A stack of four layers of electrons

Fermions with the Coulomb interaction fill parallel planes, each with density 1/(πr_s²) and a neutralizing background in that plane, with no tunnelling. In Hartree units, we bound the ground-state energy per particle, ε, for d = 0.4, 0.8 and 2.

Layer | Height z | Charge | r_s | Flavours | Principal masses
1 | 0 | −1 | 1 | 1 | 5
2 | d | −1 | 1.5 | 2 | 1, 5
3 | 2d | −1 | 1 | 4 | 1, 5
4 | 3d | −1 | 1 | 2 | 5

Bounds on ε are rounded outwards (lower ones down, upper ones up). Gaps and the trial's gain come from the printed numbers.

A layer with ν flavours has kinetic energy at least t = 1/(ν m r_s²), and its Fermi sea has the exchange energy −8/(3π√ν r_s), with m the masses' geometric mean and exchange reduced by the ellipse. From above, each layer is independently a sea, a polarized sea or a crystal (a polarized determinant of Gaussians on a triangular lattice). Let x be its share of the particles.

Layer | Share x | t | Exchange | Best state | Kinetic | Potential
1 | 9/31 | 0.2000 | −0.849 | crystal | 0.2519 | −0.9167
2 | 4/31 | 0.0994 | −0.385 | polarized | 0.1988 | −0.5438
3 | 9/31 | 0.1118 | −0.408 | polarized | 0.4472 | −0.8157
4 | 9/31 | 0.1000 | −0.600 | crystal | 0.2519 | −0.9167
So Σxt = 0.1324 and ε ≤ −0.537.

From below (Onsager, Lieb–Narnhofer), smear each charge of layer i, and its background, over a ball of radius Rᵢ, and let zᵢⱼ be the layers' distances. By Newton's theorem that can only lower repulsion. The smeared energy is positive, once the self-energies 3x/(5R) are added. A sheet's potential is −2πn|z|, so unsmearing the backgrounds costs xᵢ⟨|zᵢⱼ + h − h′| − zᵢⱼ⟩/r_s,j² for each ordered pair of layers, h and h′ being heights in their balls. Within a layer that's 18xR/(35r_s²). For hollow shells 3/5 and 18/35 become 1/2 and 2/3.

d = 0.4 | 1 | 2 | 3 | 4
R | 0.84 | 0.75 | 0.72 | 0.79
R/r_s | 0.84 | 0.50 | 0.72 | 0.79
self-energy | 0.2074 | 0.1032 | 0.2419 | 0.2205
own background | 0.1254 | 0.0221 | 0.1075 | 0.1180
The overlap 3–4 (0.72 + 0.79 > 0.4) costs 0.0636, 1–2 (0.84 + 0.75 > 0.4) costs 0.0322, 2–3 (0.75 + 0.72 > 0.4) costs 0.0263, 1–3 (0.84 + 0.72 > 0.8) costs 0.0105, 2–4 (0.75 + 0.79 > 0.8) costs 0.0043 and 1–4 (0.84 + 0.79 > 1.2) costs 0.0006. So ε ≥ 0.1324 − 0.7730 − 0.3730 − 0.1375, which certifies −1.152.

d = 0.8 | 1 | 2 | 3 | 4
R | 0.99 | 0.95 | 0.87 | 0.92
R/r_s | 0.99 | 0.63 | 0.87 | 0.92
self-energy | 0.1760 | 0.0815 | 0.2002 | 0.1893
own background | 0.1478 | 0.0280 | 0.1299 | 0.1374
The overlap 3–4 (0.87 + 0.92 > 0.8) costs 0.0213, 1–2 (0.99 + 0.95 > 0.8) costs 0.0135 and 2–3 (0.95 + 0.87 > 0.8) costs 0.0103. The remaining overlaps 1–3 and 2–4 together cost less than 0.0001. So ε ≥ 0.1324 − 0.6470 − 0.4431 − 0.0452, which certifies −1.003.

d = 2 | 1 | 2 | 3 | 4
R | 1.07 | 1.54 | 1.07 | 1.08
R/r_s | 1.1 | 1.0 | 1.1 | 1.1
self-energy | 0.1628 | 0.0503 | 0.1628 | 0.1613
own background | 0.1598 | 0.0454 | 0.1598 | 0.1613
The overlap 1–2 (1.07 + 1.54 > 2) costs 0.0003 and 2–3 (1.54 + 1.07 > 2) costs 0.0003. The remaining overlap 3–4 costs less than 0.0001. So ε ≥ 0.1324 − 0.5372 − 0.5263 − 0.0007, which certifies −0.932.

ε ≥ | d = 0.4 | d = 0.8 | d = 2
equal shells | −1.215 (R = 0.61) | −1.054 (R = 0.73) | −0.981 (R = 0.9)
unequal shells | −1.211 | −1.052 | −0.973
unequal balls | −1.152 | −1.003 | −0.932
best gap/0.669, the trial's gain over Σxt | 92% | 70% | 59%